Choosing N-representability conditions beyond P, Q and G: one C=C bond and one C–H σ bond of cycloheptatriene with its C5–H12 bond stretched to 2.35 Å

Cycloheptatriene (C₇H₈, SMILES C1=CC=CC=CC1, with its heavy atoms numbered from the left), with its C5–H12 bond stretched from 1.08 to 2.35 Å. Bond lengths in Å: C5–C6 1.34. We keep 6 electrons in 6 atom-centred combinations of RHF/6-31G orbitals, and freeze the other 44. They are 1 = sp(C5→C6), 2 = sp(C6→C5), 3 = sp(C5→H12), 4 = s(H12), 5 = p(C5), 6 = p(C6).

H = Σ h_pq E_pq + ½ Σ (pq|rs)(E_pq E_rs − δ_qr E_ps), where E_pq = a_p†a_q + b_p†b_q, and a and b annihilate up and down electrons. Our bounds are for this finite model, defined by these rounded integrals, with h_pq = h_qp, (pq|rs) = (qp|rs) = (rs|pq) and all others zero. Repulsion integrals under 3 were replaced by their mean field. All energies are in millihartree.
h11 = −2682, h22 = −2439, h33 = −2376, h44 = −1511, h55 = −2329, h66 = −2064, h12 = −658, h13 = −81, h14 = 4, h15 = 7, h16 = 2, h23 = 68, h24 = −1, h26 = −9, h34 = −20, h35 = 23, h36 = 1, h45 = 4, h46 = 7, h56 = −132
(11|11) = 854, (11|22) = 553, (11|33) = 591, (11|44) = 224, (11|55) = 619, (11|66) = 403, (22|22) = 840, (22|33) = 379, (22|44) = 186, (22|55) = 400, (22|66) = 612, (33|33) = 632, (33|44) = 276, (33|55) = 533, (33|66) = 302, (44|44) = 596, (44|55) = 223, (44|66) = 168, (55|55) = 595, (55|66) = 325, (66|66) = 590
(12|12) = 15, (13|13) = 61, (15|15) = 80, (16|16) = 3, (23|23) = 8, (25|25) = 3, (26|26) = 72, (34|34) = 7, (35|35) = 41, (56|56) = 5
(11|12) = 23, (11|13) = −4, (11|14) = 3, (11|23) = −9, (11|24) = −4, (11|34) = −31, (11|35) = −5, (11|56) = −7, (22|12) = 17, (22|13) = −9, (22|14) = 3, (22|23) = −45, (22|24) = −10, (22|25) = 3, (22|34) = −15, (22|46) = −4, (22|56) = −9, (33|13) = 27, (33|23) = 18, (33|34) = −18, (33|35) = −8, (33|56) = −13, (44|13) = 13, (44|14) = −3, (44|23) = 9, (44|24) = 3, (44|34) = −11, (44|35) = −5, (44|45) = −3, (44|46) = −4, (55|12) = 4, (55|14) = 3, (55|15) = −3, (55|23) = 7, (55|34) = −21, (55|35) = −8, (55|56) = −11, (66|13) = −3, (66|23) = −29, (66|24) = −6, (66|26) = 3, (66|34) = −10, (66|46) = −3, (66|56) = −12
(12|23) = −4, (12|56) = 5, (13|14) = −8, (15|16) = 5, (15|25) = 6, (15|26) = 23, (15|35) = 22, (15|36) = −4, (16|26) = 4, (25|26) = 6, (25|35) = 4, (26|35) = 4, (26|36) = −6, (35|36) = −3

How cheaply can we bound the energy E of the lowest singlet to within 0.2? The variational 2-RDM (two-electron reduced density matrix) lower bound, or bootstrap, is a semidefinite program. Its unknowns are the one- and two-body moments (expectation values), and it minimizes ⟨H⟩ under conditions that the true state meets. The moments that it finds, the minimizer, need not be those of any state. They can be taken real, and averaged over spin rotations. We start with the sum rules ⟨N⟩ = 6, ⟨E_pq N⟩ = 6⟨E_pq⟩ and ⟨S²⟩ = 0, and with ⟨O†O⟩ ≥ 0 for every O that removes two electrons (the P condition), adds two (Q) or moves one (G). At each step we try further conditions, going on to larger ones, up to a limit, if none gains much. We shortlist them by their results, and from that list keep the cheapest that meets the target, or else the cheapest that gains at least nine tenths as much as the best.

For orbital 1, say, α1 = a1†a1, β1 = b1†b1, α1′ = 1 − α1, n1 = E11, q1 = n1 − 1, S1 is its spin, and s1 projects on single occupation. A configuration lists the number of electrons in each orbital. The upper bound comes from a trial state, here the lowest singlet eigenvector, at −9231.593. Its main configurations, with their weights rounded down, are 111111 29.0%, 201111 11.6%, 021111 11.3%, 111120 7.4%, 111102 6.9%, 110211 4.7%. Numbers are computed in floating point unless they are called proved. Proved bounds are rounded outwards. Unproved energies and gains can be off by 1 in their last digit, as we round them so that they add up. Working uses the printed numbers, an expectation value given without working uses the unrounded moments, and a 0 may be a small number rounded.

Step 1. P, Q and G give −9237.984, which leaves a gap of 6.391. We show a few of the moments, rounded, in units of 10⁻⁴. We mostly pick ones that differ a lot from the trial state's, or that a test below depends on.
moment | meaning | trial state | minimizer
s5 | p(C5) singly occupied | 6553 | 6640
s6 | p(C6) singly occupied | 6553 | 6638
S3·S5 | spin correlation of sp(C5→H12) and p(C5) | 413 | 613
S3·S6 | spin correlation of sp(C5→H12) and p(C6) | −462 | −671
S4·S5 | spin correlation of s(H12) and p(C5) | −465 | −679
S4·S6 | spin correlation of s(H12) and p(C6) | 412 | 614
E51² | a pair from sp(C5→C6) to p(C5) | −131 | −201
Against the trial state, the minimizer changes the terms of H that move no electrons by −11.73. Among the others, it saves most on moving a pair from sp(C5→C6) to p(C5) (−0.56), then a pair from sp(C6→C5) to p(C6) (−0.50), then a pair from sp(C5→C6) to sp(C5→H12) (−0.48).

Erdahl's T1 condition is ⟨O†O + OO†⟩ ≥ 0 for any sum O of products of three annihilators. The three-body terms cancel. T2 is like T1, but for products of a creator followed by two annihilators. The negative eigenvalues of the whole T1 matrix, over spin orbitals, add up to −1638 in those units, with most weight on products of the orbitals 346 (9%), 345 (8%), 456 (7%) and 123 (6%). Those of T2 add up to −7522, led by 3†34 (4%), 4†34 (4%), 3†45 (3%) and 4†36 (3%).

To find the numbered tests, we scan thousands of simple inequalities at the minimizer, and pick a few that it breaks, favouring short ones with a large estimated gain.

(1) X = −q5 − q6, or 2 less the electrons in p(C5) and p(C6), takes integer values, so X² ≥ X.
⟨X⟩ = ⟨−q5 − q6⟩ = −191 − (−220) = 29
⟨X²⟩ = ⟨2 − s5 − s6 + 2 q5q6⟩ = 20000 − 6640 − 6638 + 2(−3356) = 10
⟨½X(X − 1)⟩ = ½(10) − ½(29) = −9.5, which is impossible. The trial state gives 12.8. Mixing in 9.5/22.3 ≈ 43% of the trial state would repair it, so alone it can close at most that much of the gap.

(2) This tests the amplitude for moving two electrons from sp(C5→C6) and sp(C6→C5) to p(C5) and p(C6) with the T1 operators u = a1a2b3, v = b3a5a6 and w = a3a5b6, writing (u,v) for ⟨u†v + vu†⟩.
(u,u) = ⟨α1α2β3 + α1′α2′β3′⟩ = ⟨¼ + ¼ q1q2 + ¼ q1q3 + ¼ q2q3 + ⅓ S1·S2 − ⅓ S1·S3 − ⅓ S2·S3⟩ = 2500 + ¼(−4420) + ¼(−126) + ¼(75) + ⅓(−4134) − ⅓(240) − ⅓(−222) = −1.75, which is already impossible
(v,v) = ⟨β3α5α6 + β3′α5′α6′⟩ = ⟨¼ + ¼ q3q5 + ¼ q3q6 + ¼ q5q6 − ⅓ S3·S5 − ⅓ S3·S6 + ⅓ S5·S6⟩ = 2500 + ¼(−282) + ¼(291) + ¼(−3356) − ⅓(613) − ⅓(−671) + ⅓(−4881) ≈ 56
(w,w) = ⟨α3α5β6 + α3′α5′β6′⟩ = ⟨¼ + ¼ q3q5 + ¼ q3q6 + ¼ q5q6 + ⅓ S3·S5 − ⅓ S3·S6 − ⅓ S5·S6⟩ = 2500 + ¼(−282) + ¼(291) + ¼(−3356) + ⅓(613) − ⅓(−671) − ⅓(−4881) ≈ 3718
(u,v) = ⟨a5†a6†a2a1⟩ = ⟨⅙ E51E62 − ⅙ E61E52⟩ = ⅙(210) − ⅙(295) ≈ −14.2
(u,w) = 0
(v,w) = ⟨−a3†b6†b3a6⟩ = ⟨⅔ S3·S6⟩ = ⅔(−671) ≈ −447
For O = 10u + 9v + w, (O,O) = 100(−1.75) + 81(56) + 3718 + 180(−14.2) + 20(0) + 18(−447) = −2523, which is impossible. The trial state gives 1392. So alone it can close at most 2523/3915 ≈ 64% of the gap.

(3) This tests the amplitude for moving two electrons from s(H12) and p(C5) to sp(C5→H12) and p(C6) with the T2 operators u = E64a3, v = E53a3 and w = E63a4.
(u,u) = ⟨½ + ½ q3q4 − ½ q3q6 − ½ q4q6 − 2 S4·S6⟩ = 2758
(v,v) = ⟨½ − ½ s3 − ½ q3q5⟩ = 1166
(w,w) = ⟨½ + ½ q3q4 − ½ q3q6 − ½ q4q6 − 2 S3·S6⟩ = 5328
(u,v) = ⟨½ E64E35⟩ = −1798
(u,w) = ⟨−¼ − ¼ q3q4 + ¼ q3q6 + ¼ q4q6 − S3·S4 + S3·S6 + S4·S6⟩ = 3874
(v,w) = ⟨−½ E34E65 − ½ E64E35⟩ = −2285
For O = 2u + v − w, (O,O) = 4(2758) + 1166 + 5328 + 4(−1798) − 4(3874) − 2(−2285) = −592, which is impossible. The trial state gives 381. So alone it can close at most 592/973 ≈ 61% of the gap.

T2′ extends T2 by letting each of its two squares add its own single annihilators, on any of the same orbitals, to O. Braces limit O to some orbitals. Three sets in braces give the orbitals for each of O's three factors. We can ask that a few orbitals have a positive reduced density matrix, with only the electron numbers and spins that the other orbitals can complete. Its higher moments are new unknowns, shared with any other condition on those orbitals.
A condition's cost is its number of Lagrange multipliers: one for an equation or inequality, and r(r + 1)/2 for each spin block with r rows, which makes 2034 for P, Q and G. Its least eigenvalue is that of its matrix at the current minimizer, in the moments' units, with a row for each distinct product of operators. Its gain is the rise in the bound when we add it and solve again. A density matrix has a row for each allowed state. Higher moments are chosen to make the least eigenvalue as large as possible, even where kept conditions share them.
To search for good orbitals for a type of condition, we estimate the gains of many choices, solve with up to three of the most promising, and list the best. Other candidates may just take the orbitals of a numbered test. In all we solve with 19 conditions, and list 11.
condition | cost | least eigenvalue | gain
(2) alone | 1 | – | 0.642
(1) alone | 1 | – | 0.020
(3) alone | 1 | – | 0.284
(3) with any coefficients | 6 | −100 | 0.308
density matrix of {5,6} | 15 | −1.2 | 0.020
T1 on {3}{1,5}{2,6} | 46 | −29 | 1.097
T2′ on {1,2} | 81 | 5.4 | 0.000
density matrix of {3,4,6} | 105 | −4.6 | 0.997
T2 on {5,6}†{1,4}{3,4} | 126 | −65 | 0.920
T2′ on {5,6}†{3,4}{3,4} | 139 | −66 | 0.762
T1 on {3,5}{4,6}{3,4,5,6} | 146 | −63 | 0.834
We keep T1 on {3}{1,5}{2,6}, and the gap falls to 5.294.

Step 2.
moment | meaning | trial state | minimizer
S2·S4 | spin correlation of sp(C6→C5) and s(H12) | 112 | 152
S3·S6 | spin correlation of sp(C5→H12) and p(C6) | −462 | −596
S4·S5 | spin correlation of s(H12) and p(C5) | −465 | −610
E31 | an electron from sp(C5→C6) to sp(C5→H12) | 509 | 567
E41E32 | electrons from sp(C5→C6) to s(H12) and from sp(C6→C5) to sp(C5→H12) | 99 | 273

The negative eigenvalues of T1 add up to −1496, led by 346 (7%), 345 (7%), 456 (6%) and 356 (6%). Those of T2 add up to −6499, led by 4†34 (3%), 3†45 (3%), 4†36 (3%) and 3†34 (3%).

(4) This tests the amplitude for moving an electron from sp(C6→C5) to sp(C5→H12) with the T2 operators u = E42a1, v = E41a2 and w = E43a1.
(u,u) = ⟨½ + ½ q1q2 − ½ q1q4 − ½ q2q4 − 2 S2·S4⟩ = 2484
(v,v) = ⟨½ + ½ q1q2 − ½ q1q4 − ½ q2q4 − 2 S1·S4⟩ = 3083
(w,w) = ⟨½ + ½ q1q3 − ½ q1q4 − ½ q3q4 − 2 S3·S4⟩ = 17640
(u,v) = ⟨−¼ − ¼ q1q2 + ¼ q1q4 + ¼ q2q4 − S1·S2 + S1·S4 + S2·S4⟩ = 2733
(u,w) = ⟨½ E32 + ½ E32q1 + E42E34⟩ = −906
(v,w) = ⟨½ E12E31 − ½ E42E34⟩ = 641
For O = 11u − 10v + w, (O,O) = 121(2484) + 100(3083) + 17640 − 220(2733) + 22(−906) − 20(641) = −7508, which is impossible. The trial state gives 16728. So alone it can close at most 7508/24236 ≈ 31% of the gap.

(5) This tests the amplitude for moving two electrons from sp(C5→C6) and sp(C6→C5) to sp(C5→H12) and s(H12) with the T1 operators u = a1a2a6 and v = a3a4a6.
(u,u) = ⟨α1α2α6 + α1′α2′α6′⟩ = ⟨¼ + ¼ q1q2 + ¼ q1q6 + ¼ q2q6 + ⅓ S1·S2 + ⅓ S1·S6 + ⅓ S2·S6⟩ = 2500 + ¼(−4427) + ¼(619) + ¼(−650) + ⅓(−4122) + ⅓(−289) + ⅓(257) ≈ 0.8
(v,v) = ⟨α3α4α6 + α3′α4′α6′⟩ = ⟨¼ + ¼ q3q4 + ¼ q3q6 + ¼ q4q6 + ⅓ S3·S4 + ⅓ S3·S6 + ⅓ S4·S6⟩ = 2500 + ¼(−2059) + ¼(330) + ¼(−313) + ⅓(−5860) + ⅓(−596) + ⅓(520) ≈ 10.8
(u,v) = ⟨a3†a4†a2a1⟩ = ⟨⅙ E31E42 − ⅙ E41E32⟩ = ⅙(187) − ⅙(273) ≈ −14.3
For O = 3u + 2v, (O,O) = 9(0.8) + 4(10.8) + 12(−14.3) ≈ −121, which is impossible. The trial state gives 80.

Doublet or quartet limits O to that spin.
We solve with 20 conditions, and list 10.
condition | cost | least eigenvalue | gain
(4) alone | 1 | – | 0.079
(4) with any coefficients | 6 | −34 | 0.083
T1 on {1,3,4} | 37 | −29 | 0.320
T2 on {5,6}†{3,4}{3,4} | 39 | −56 | 0.309
T1 on {6}{1,3}{2,4} | 46 | −11 | 0.193
T2′ on {1,2} | 81 | 7.0 | 0.000
density matrix of {1,2,4} | 105 | −3.1 | 0.782
density matrix of {3,4,6} | 105 | −2.9 | 0.289
T1 on {1,2,3,4} | 220 | −45 | 1.204
quartet T2 on {2,3,4,6}†{3,5,6}{4,5,6} | 300 | −59 | 0.725
We keep T1 on {1,2,3,4}, and the gap falls to 4.090.

Step 3.
moment | meaning | trial state | minimizer
S3·S5 | spin correlation of sp(C5→H12) and p(C5) | 413 | 510
S3·S6 | spin correlation of sp(C5→H12) and p(C6) | −462 | −571
E31 | an electron from sp(C5→C6) to sp(C5→H12) | 509 | 551
E51² | a pair from sp(C5→C6) to p(C5) | −131 | −214
E41E32 | electrons from sp(C5→C6) to s(H12) and from sp(C6→C5) to sp(C5→H12) | 99 | 246

The negative eigenvalues of T1 add up to −1063, led by 345 (9%), 346 (9%), 125 (8%) and 456 (6%). Those of T2 add up to −4515, led by 3†34 (3%), 4†34 (3%), 6†34 (3%) and 4†36 (3%).

(6) This tests the amplitude for moving two electrons from sp(C5→C6) and sp(C6→C5) to sp(C5→H12) and s(H12) with the T1 operators u = a1a2a6, v = a3a4a6 and w = a2a4a5.
(u,u) = ⟨α1α2α6 + α1′α2′α6′⟩ = ⟨¼ + ¼ q1q2 + ¼ q1q6 + ¼ q2q6 + ⅓ S1·S2 + ⅓ S1·S6 + ⅓ S2·S6⟩ = 3
(v,v) = ⟨α3α4α6 + α3′α4′α6′⟩ = ⟨¼ + ¼ q3q4 + ¼ q3q6 + ¼ q4q6 + ⅓ S3·S4 + ⅓ S3·S6 + ⅓ S4·S6⟩ = 9
(w,w) = ⟨α2α4α5 + α2′α4′α5′⟩ = ⟨¼ + ¼ q2q4 + ¼ q2q5 + ¼ q4q5 + ⅓ S2·S4 + ⅓ S2·S5 + ⅓ S4·S5⟩ = 2466
(u,v) = ⟨a3†a4†a2a1⟩ = ⟨⅙ E31E42 − ⅙ E41E32⟩ = −11
(u,w) = ⟨−a1†a6†a5a4⟩ = ⟨−⅙ E14E65 + ⅙ E64E15⟩ = −18
(v,w) = ⟨a3†a6†a5a2⟩ = ⟨⅙ E32E65 − ⅙ E62E35⟩ = −78
For O = 20u + 17v + w, (O,O) = 400(3) + 289(9) + 2466 + 680(−11) + 40(−18) + 34(−78) = −4585, which is impossible. The trial state gives 3293. So alone it can close at most 4585/7878 ≈ 58% of the gap.

We solve with 13 conditions, and list 7.
condition | cost | least eigenvalue | gain
(6) alone | 1 | – | 0.123
(6) with any coefficients | 6 | −7.0 | 0.145
T2′ on {1,2} | 81 | 8.0 | 0.000
T2 on {4,5,6}†{3,4}{3,4} | 84 | −16 | 0.035
density matrix of {3,4,5} | 105 | −2.2 | 0.265
T2′ on {2,5,6}†{3,4}{3,4} | 259 | −19 | 0.048
T1 on {2,3}{5,6}{1,2,3,4} | 355 | −38 | 0.910
We keep T1 on {2,3}{5,6}{1,2,3,4}, and the gap falls to 3.180.

Step 4.
moment | meaning | trial state | minimizer
S3·S5 | spin correlation of sp(C5→H12) and p(C5) | 413 | 466
S3·S6 | spin correlation of sp(C5→H12) and p(C6) | −462 | −519
S4·S5 | spin correlation of s(H12) and p(C5) | −465 | −525
E53² | a pair from sp(C5→H12) to p(C5) | −36 | −133
E51E53 | electrons from sp(C5→C6) to p(C5) and from sp(C5→H12) to p(C5) | −29 | −121
Against the trial state, the minimizer changes the terms of H that move no electrons by −5.47. Among the others, it saves most on moving two electrons from sp(C5→C6) and sp(C5→H12) to p(C5) (−0.40), then a pair from sp(C5→H12) to p(C5) (−0.40), then a pair from sp(C5→C6) to p(C5) (−0.29).

The negative eigenvalues of T1 add up to −637, led by 566 (7%), 123 (6%), 456 (5%) and 344 (5%). Those of T2 add up to −2973, led by 6†34 (4%), 3†56 (3%), 4†56 (3%) and 5†34 (3%).

We solve with 26 conditions, and list 11.
condition | cost | least eigenvalue | gain
T2′ on {1,2} | 81 | 5.9 | 0.000
density matrix of {3,4,5} | 105 | −1.0 | 0.138
density matrices of all pairs | 225 | 0.50 | 0.000
T1 on {1,5,6}{3,4,6}{3,4,6} | 328 | −28 | 0.232
T2 on {3,5,6}†{3,4}{3,4,5} | 345 | −15 | 0.187
density matrices of {1,5,6}, {2,5,6}, {3,4,5} and {3,5,6} | 420 | −1.0 | 0.194
T2′ on {2,5,6} | 606 | −1.2 | 0.011
density matrix of {1,3,4,5} | 860 | −0.64 | 0.977
T1 on {1,2,3,5,6} | 875 | −23 | 0.601
T2 on {1,3,4,5,6}†{3,4}{3,4,5} | 940 | −17 | 0.252
quartet T2 on {1,3,4,6}†{1,3,4,5,6}{2,3,4,5,6} | 1830 | −30 | 1.005
We keep the density matrix of {1,3,4,5}, and the gap falls to 2.203.

Step 5.
moment | meaning | trial state | minimizer
S2·S5 | spin correlation of sp(C6→C5) and p(C5) | −216 | −245
S3·S6 | spin correlation of sp(C5→H12) and p(C6) | −462 | −499
S4·S5 | spin correlation of s(H12) and p(C5) | −465 | −500
E51² | a pair from sp(C5→C6) to p(C5) | −131 | −170
E62² | a pair from sp(C6→C5) to p(C6) | −129 | −167

The negative eigenvalues of T1 add up to −395, led by 123 (8%), 166 (5%), 566 (5%) and 356 (4%). Those of T2 add up to −1821, led by 6†12 (3%), 6†25 (3%), 4†36 (2%) and 3†56 (2%).

We solve with 11 conditions, and list 7.
condition | cost | least eigenvalue | gain
density matrices of all pairs | 225 | 0.51 | 0.000
T2′ on {2,5,6} | 606 | −1.3 | 0.012
T1 on {1,2}{1,2,4,5,6}{2,3,4,5,6} | 1312 | −28 | 0.487
density matrices of {1,2,3,5} and {1,2,5,6} | 1720 | −0.43 | 1.197
T2′ on {5,6}†{1,2,3,5,6}{1,2,3,5,6} | 2040 | −14 | 0.185
all of T1 | 2695 | −30 | 0.979
quartet T2 on {1,2,3,4,6}†{1,3,4,5,6}{2,3,4,5,6} | 2850 | −21 | 0.483
We keep the density matrices of {1,2,3,5} and {1,2,5,6}, and the gap falls to 1.006.

Step 6.
moment | meaning | trial state | minimizer
q3q5 | excess electrons in sp(C5→H12) times excess electrons in p(C5) | −222 | −252
q4q6 | excess electrons in s(H12) times excess electrons in p(C6) | −208 | −238
S5·S6 | spin correlation of p(C5) and p(C6) | −4846 | −4868
E32 | an electron from sp(C6→C5) to sp(C5→H12) | −300 | −305
E42 | an electron from sp(C6→C5) to s(H12) | −401 | −370

The negative eigenvalues of T1 add up to −285, led by 456 (10%), 356 (10%), 123 (6%) and 124 (5%). Those of T2 add up to −1379, led by 3†34 (4%), 4†56 (4%), 4†36 (3%) and 4†34 (3%).

(7) This tests the amplitude for moving two electrons from sp(C5→C6) and sp(C6→C5) to p(C5) and p(C6) with the T1 operators u = a4a5a6, v = a1a2a4 and w = a3a5a6.
(u,u) = ⟨α4α5α6 + α4′α5′α6′⟩ = ⟨¼ + ¼ q4q5 + ¼ q4q6 + ¼ q5q6 + ⅓ S4·S5 + ⅓ S4·S6 + ⅓ S5·S6⟩ = 8
(v,v) = ⟨α1α2α4 + α1′α2′α4′⟩ = ⟨¼ + ¼ q1q2 + ¼ q1q4 + ¼ q2q4 + ⅓ S1·S2 + ⅓ S1·S4 + ⅓ S2·S4⟩ = 9
(w,w) = ⟨α3α5α6 + α3′α5′α6′⟩ = ⟨¼ + ¼ q3q5 + ¼ q3q6 + ¼ q5q6 + ⅓ S3·S5 + ⅓ S3·S6 + ⅓ S5·S6⟩ = 9
(u,v) = ⟨a5†a6†a2a1⟩ = ⟨⅙ E51E62 − ⅙ E61E52⟩ = −8
(u,w) = ⟨−a4†a3 + a4†a3α5 + a4†a3α6⟩ = ⟨−⅙ E43 + ⅙ E43q5 + ⅙ E43q6 − ⅙ E53E45 − ⅙ E63E46⟩ = −8
(v,w) = 0
For O = 3u + 2v + 2w, (O,O) = 9(8) + 4(9) + 4(9) + 12(−8) + 12(−8) + 8(0) = −48, which is impossible. The trial state gives 52.

We solve with 5 conditions, and list 4.
condition | cost | least eigenvalue | gain
T1 on {1,5}{2,6}{3,4} | 172 | −2.8 | 0.013
density matrix of {2,3,5,6} | 860 | −0.45 | 0.597
all of T1 | 2695 | −27 | 0.339
T2 on {1,2,3,4,5}†{5,6}{1,3,4,5,6} | 3870 | −16 | 0.146
We keep the density matrix of {2,3,5,6}, and the gap falls to 0.409.

Step 7.
moment | meaning | trial state | minimizer
q3q5 | excess electrons in sp(C5→H12) times excess electrons in p(C5) | −222 | −229
q4q6 | excess electrons in s(H12) times excess electrons in p(C6) | −208 | −214
S2·S3 | spin correlation of sp(C6→C5) and sp(C5→H12) | −138 | −140
E32 | an electron from sp(C6→C5) to sp(C5→H12) | −300 | −303
E42 | an electron from sp(C6→C5) to s(H12) | −401 | −362
Against the trial state, the minimizer changes the terms of H that move no electrons by −0.58. Among the others, it saves most on moving an electron from sp(C6→C5) to s(H12) (−0.17), then an electron from sp(C6→C5) to sp(C5→H12) (−0.11), then a pair from sp(C6→C5) to p(C6) (−0.07).

The negative eigenvalues of T1 add up to −366, led by 123 (8%), 456 (8%), 345 (6%) and 356 (6%). Those of T2 add up to −1472, led by 4†36 (5%), 3†56 (4%), 3†45 (4%) and 4†56 (4%).

We solve with 11 conditions, and list 7.
condition | cost | least eigenvalue | gain
density matrices of {1,2,4}, {1,3,6}, {1,4,6} and {3,4,6} | 420 | −1.1 | 0.008
T2 on {3,4,6}†{1,4,6}{3,5,6} | 1626 | −19 | 0.016
T1 on {2,4,6}{1,3,4,5}{1,3,5,6} | 1730 | −29 | 0.144
all of T1 | 2695 | −34 | 0.200
T2′ on {3,4,5,6} | 2928 | −38 | 0.027
quartet T2 | 4095 | −36 | 0.164
T2 on {1,3,4,5,6}†{1,2,3,5}{2,3,4,5,6} | 14575 | −29 | 0.174
We keep all of T1, and the gap falls to 0.209.

Step 8. The unit is now 10⁻⁵.
moment | meaning | trial state | minimizer
S1·S6 | spin correlation of sp(C5→C6) and p(C6) | −2181 | −2217
S2·S6 | spin correlation of sp(C6→C5) and p(C6) | 1997 | 2027
S4·S5 | spin correlation of s(H12) and p(C5) | −4647 | −4693
E32 | an electron from sp(C6→C5) to sp(C5→H12) | −2999 | −3010
E42 | an electron from sp(C6→C5) to s(H12) | −4009 | −3772

The negative eigenvalues of T2 add up to −1656, led by 3†44 (4%), 4†33 (3%), 1†25 (3%) and 4†34 (3%).

We solve with 7 conditions, and list 4.
condition | cost | least eigenvalue | gain
density matrix of {1,2,3,4} | 860 | −1.0 | 0.092
T2′ on {1,2,3,4} | 2928 | 0.57 | 0.000
T2 on {1,2,3,4,5,6}†{1,2,3,4,5}{1,2,3,4,5} | 13155 | −67 | 0.029
T2 on {1,3,4,5,6}†{1,2,3,5}{2,3,4,5,6} | 14575 | −36 | 0.017
The last addition has cut the gain of T2 on {1,3,4,5,6}†{1,2,3,5}{2,3,4,5,6} from 0.174 to 0.017. We keep the density matrix of {1,2,3,4}, and the gap falls to 0.117.

These eight additions cost 7616, and meet the target. Leaving out each addition in turn would lose 0.000, 0.000, 0.000, 0.530, 0.517, 0.464, 0.118 and 0.092. So T1 on {2,3}{5,6}{1,2,3,4}, the costliest that the target can spare, could now be dropped, which would save 355 and leave a gap of 0.117. For comparison, P, Q and G would leave 1.425 with all of T1 at a cost of 2695, or 0.262 with all of T2′ at a cost of 30201.

For the conditions that we kept, the Lagrange multipliers write H as a constant plus terms with nonnegative expectation values (a sum-of-squares certificate, too long to print). Rounding them and the trial state, checking in exact arithmetic and rounding the result outwards proves −9231.711 ≤ E ≤ −9231.593.
Evaluating the certificate in the trial state shows where the remaining gap is, rounded so as to add up: 0.003 in P, 0.004 in Q, 0.056 in G, 0.004 in the density matrix of {1,3,4,5}, 0.009 in the density matrices of {1,2,3,5} and {1,2,5,6}, 0.005 in the density matrix of {2,3,5,6}, 0.027 in all of T1 and 0.009 in the density matrix of {1,2,3,4}. The other conditions have under 0.001 each.